Energy bounds for the spin-1 Heisenberg chain with bonds from the substitution A → AB, B → AABA

An infinite chain has spins Sₙ of length 1 (ħ = 1). A bond of type A adds Sₙ·Sₙ₊₁ to H, and one of type B adds 0.75 Sₙ·Sₙ₊₁. The letters are those of the infinite word that A → AB, B → AABA generates. Bound the ground-state energy per site, e.

Bounds are rounded outwards (lower ones down, upper ones up). Gaps come from the printed bounds.

The word begins ABAABAABABAABAABABAABAAB. The letter counts transform by [[1, 3], [1, 1]], with leading eigenvalue 1 + √3, so A and B have frequencies (3 − √3)/2 and (−1 + √3)/2. Counting longer words in the substituted ones gives theirs likewise. Share each term equally among the windows of three spins that hold it. H is the sum of the windows' operators, so e is at least the mean of their lowest levels.

bonds | frequency | operator | lowest level
AA | 2 − √3 | 0.5 S₁·S₂ + 0.5 S₂·S₃ | −1.5
AB | (−1 + √3)/2 | 0.5 S₁·S₂ + 0.375 S₂·S₃ | −1.3200
BA | (−1 + √3)/2 | 0.375 S₁·S₂ + 0.5 S₂·S₃ | −1.3200

So e ≥ −1.3683.

On five spins equal shares give −1.3293. Shares may depend on the word, if they still add up along the chain. These optimized and rounded ones do better:

bonds | frequency | operator | lowest level
AABA | 2 − √3 | 0.25 S₁·S₂ + 0.4 S₂·S₃ + 0.3 S₃·S₄ + 0.15 S₄·S₅ | −1.5832
ABAA | 2 − √3 | 0.15 S₁·S₂ + 0.25 S₂·S₃ + 0.4 S₃·S₄ + 0.25 S₄·S₅ | −1.5144
ABAB | (−5 + 3√3)/2 | 0.15 S₁·S₂ + 0.2 S₂·S₃ + 0.35 S₃·S₄ + 0.15 S₄·S₅ | −1.2346
BAAB | 2 − √3 | 0.1 S₁·S₂ + 0.2 S₂·S₃ + 0.2 S₃·S₄ + 0.1 S₄·S₅ | −0.8619
BABA | (−5 + 3√3)/2 | 0.15 S₁·S₂ + 0.35 S₂·S₃ + 0.25 S₃·S₄ + 0.15 S₄·S₅ | −1.2983

So e ≥ −1.3094.

From above, cut the chain into blocks in symmetrized ground states, so that cut bonds average to zero. For example, open blocks have ground energies −2.000 for A, −1.500 for B, −4.213 for AAB, −4.382 for ABA and −3.792 for BAB. Optimized cuts give e ≤ −0.933 for blocks of up to 2 spins, −1.072 for 4, −1.136 for 6, −1.179 for 8 and −1.188 for 10. With up to six, the main blocks are AABAA (47% of the spins), ABAAB (18%) and BAABA (8%). After 7 substitutions A and B become blocks of 896 and 1552 spins that tile the chain with the frequencies of A and B. On them, matrix-product states of bond dimension 16 have energies of at most −1142.75 and −1979.68, so the mean energy over the mean length gives e ≤ −1.275.

In the optimized lower bounds below, each window may pass to the next any operator on their common spins, which can beat the shares printed above. A gap is the distance to −1.275, as a fraction of |e| ≈ 1.275.

spins | words | equal shares | gap | optimized | gap | time
3 | 3 | −1.3683 | 7.3% | −1.3683 | 7.3% | 0.2 s
4 | 4 | −1.412 | 11% | −1.365 | 7.1% | 0.4 s
5 | 5 | −1.3293 | 4.3% | −1.309 | 2.7% | 0.7 s
6 | 6 | −1.344 | 5.4% | −1.307 | 2.5% | 4 s

Hence −1.307 ≤ e ≤ −1.275. The lower bound comes from the optimized windows of six spins in this table, by a separate certificate that is not printed.